Casimir bounds for spins 1/2 on a ring of 9 with third-neighbour bonds

All 9 sites have spin s = 1/2. H = Σ J Sᵢ·Sⱼ over 18 bonds:
J = 2 on 1–2, 1–9, 2–3, 3–4, 4–5, 5–6, 6–7, 7–8, 8–9
J = 1 on 1–4, 1–7, 2–5, 2–8, 3–6, 3–9, 4–7, 5–8, 6–9
Bound E₀, the lowest of its 512 energies, by splitting H into solvable pieces.

Bounds are rounded outwards (lower ones down, upper ones up). Gaps, the slack and its shares come from the printed numbers.

If H is a sum of pieces, E₀ is at least the sum of their lowest eigenvalues. S(A) sums the spins on the sites A, so S(A)² = Σ s(s+1) + 2Σ Sᵢ·Sⱼ. Two such spins of sizes a and b, coupled to c (written a ⊗ b → c), have S(A)·S(B) = [c(c+1) − a(a+1) − b(b+1)]/2. Images are under the 18 symmetries generated by (2 9)(3 8)(4 7)(5 6) and (1 2 3 4 5 6 7 8 9).

Minimizing each bond, E₀ ≥ −9×2×(1/2)×(1/2 + 1) − 9×(1/2)×(1/2 + 1) = −20.25. That would need S₁·S(2,4,7,9) = −4×0.75 = −3, below its minimum −1.5.

A star is a site with some of its neighbours. A linear program shares the couplings among stars:
  0.5 S₁·S(2,4,9) ≥ −0.5×(1/2)×(3/2 + 1) = −0.625 [18 images]
Pairs in several pieces get their full J: 4×0.5 = 2 on 1–2; 2×0.5 = 1 on 1–4 (and pairs equivalent by symmetry). So E₀ ≥ −18×0.625 = −11.25. Triangles such as S(1,4,7)² gain nothing. Bicliques such as S(1,3)·S(2,4,9) gain nothing.

S(A)², S(B)² and S(A)·S(B) commute, so mixed pieces are solvable too, bonded or not:
  (109/187) S(1…9)² ≥ (109/187)×(1/2)×(3/2) = 327/748
  −(49/187) S₁·S(3,4,5,6) + (49/748) S(3,4,5,6)² is least at 1/2 ⊗ 1 → 3/2: −(49/187)×(1/2) + (49/748)×2 = 0 [18 images]
  −(36/187) S₁·S(3,5,6,8) + (9/374) S(3,5,6,8)² is least at 1/2 ⊗ 2 → 5/2: −(36/187)×1 + (9/374)×6 = −9/187 [9 images]
  −(82/187) S₁·S(3,8) + (41/374) S(3,8)² is least at 1/2 ⊗ 1 → 3/2: −(82/187)×(1/2) + (41/374)×2 = 0 [9 images]
Pairs in several pieces get their full J: 218/187 + 6×49/374 + 9/187 = 2 on 1–2; 218/187 + 4×49/374 + 2×9/187 − 2×36/187 − 2×49/187 − 2×82/187 = 0 on 1–3; 218/187 + 2×49/374 + 2×9/187 − 2×49/187 = 1 on 1–4; 218/187 + 41/187 + 9/187 − 2×36/187 − 4×49/187 = 0 on 1–5 (and pairs equivalent by symmetry). Subtract the squares' s(s+1) terms, (2394/187)×(3/4) = 3591/374. So E₀ ≥ 327/748 − 9×9/187 − 3591/374 = −7179/748.

Any state's mean energy bounds E₀ from above. A collinear state with 2, 4, 6, 8 down frustrates 1–7, 1–9, 2–8, 3–9 and gives −8×0.5 − 6×0.25 + 3×0.25 + 0.5 = −4.25. In a coupled state Sᵢ acts as gᵢS(A) (projection theorem), with g = 1 at first. Joining A to B adds the energy K times the product S(A)·S(B), where K = Σ J gᵢgⱼ over the bonds between them:
  Align S(1,8) to 1: g = 1/2.
  Align S(2,4) to 1: g = 1/2.
  S(1,8) with S₉, 1 ⊗ 1/2 → 1/2: product (0.75 − 2 − 0.75)/2 = −1, K = 2×2×(1/2) = 2, energy −2; g scales by (2 − 1)/0.75 = 4/3 and −1/3.
  S(1,8,9) with S₆, 1/2 ⊗ 1/2 → 1: product (2 − 0.75 − 0.75)/2 = 0.25, K = 1×(−1/3) = −1/3, energy −1/12; g scales by 1/2 and 1/2.
  S(1,6,8,9) with S₇, 1 ⊗ 1/2 → 1/2: product (0.75 − 2 − 0.75)/2 = −1, K = 1×(1/3) + 2×(1/2) + 2×(1/3) = 2, energy −2; g scales by (2 − 1)/0.75 = 4/3 and −1/3.
  S(2,4) with S₃, 1 ⊗ 1/2 → 1/2: product (0.75 − 2 − 0.75)/2 = −1, K = 2×2×(1/2) = 2, energy −2; g scales by (2 − 1)/0.75 = 4/3 and −1/3.
  S(1,6,7,8,9) with S(2,3,4), 1/2 ⊗ 1/2 → 1: product (2 − 0.75 − 0.75)/2 = 0.25, K = 2×(4/9)×(2/3) + 2×1×(4/9)×(2/3) + 2×1×(−1/3)×(2/3) + 1×(−1/3)×(−2/9) = 22/27, energy 11/54; g scales by 1/2 and 1/2.
  S(1,2,3,4,6,7,8,9) with S₅, 1 ⊗ 1/2 → 1/2: product (0.75 − 2 − 0.75)/2 = −1, K = 1×(1/3) + 2×2×(1/3) + 1×(2/9) = 17/9, energy −17/9.
So E₀ ≤ −3×2 − 1/12 + 11/54 − 17/9 = −839/108, with S = 1/2.

method | certified E₀ | relative gap to −8.6915
18 bonds | ≥ −20.2500 | 133%
+ 99 stars | ≥ −11.2500 | 29%
+ 3 triangles | ≥ −11.2500 | 29%
+ 27 bicliques | ≥ −11.2500 | 29%
37 pieces as above | ≥ −9.5976 | 10%
SDP, ⟨O†O⟩ ≥ 0 for O linear in the spins (4 moments, <0.1 s) | ≥ −16.0609 | 85%
SDP, O quadratic (34 moments, <0.1 s) | ≥ −9.2126 | 6.0%
collinear | ≤ −4.2500 | 51%
coupled | ≤ −7.7685 | 11%
diagonalization (blocks ≤ 48, <0.1 s) | −8.6916 to −8.6915 | 0

Uncertified ⟨Sᵢ·Sⱼ⟩, averaged over images, in one of the degenerate ground states (coupled state in brackets): −0.408 (−0.381) on 1–2, −0.149 (−0.102) on 1–4. The last split's slack, −8.6915 + 9.5976 = 0.9061, divides among its pieces by how far their means in that state (from unrounded correlations) exceed their minima:
piece | mean | minimum | share with images
−(49/187) S₁·S(3,4,5,6) + (49/748) S(3,4,5,6)² | 0.0345 | 0 | 69%
−(36/187) S₁·S(3,5,6,8) + (9/374) S(3,5,6,8)² | −0.0285 | −9/187 | 19%
−(82/187) S₁·S(3,8) + (41/374) S(3,8)² | 0.012 | 0 | 12%
(109/187) S(1…9)² | 327/748 | 327/748 | 0%

Diagonalization finds S = 1/2 for the ground state. It puts other total spins, led by 3/2, above −6.4321, so at least 2.2594 higher.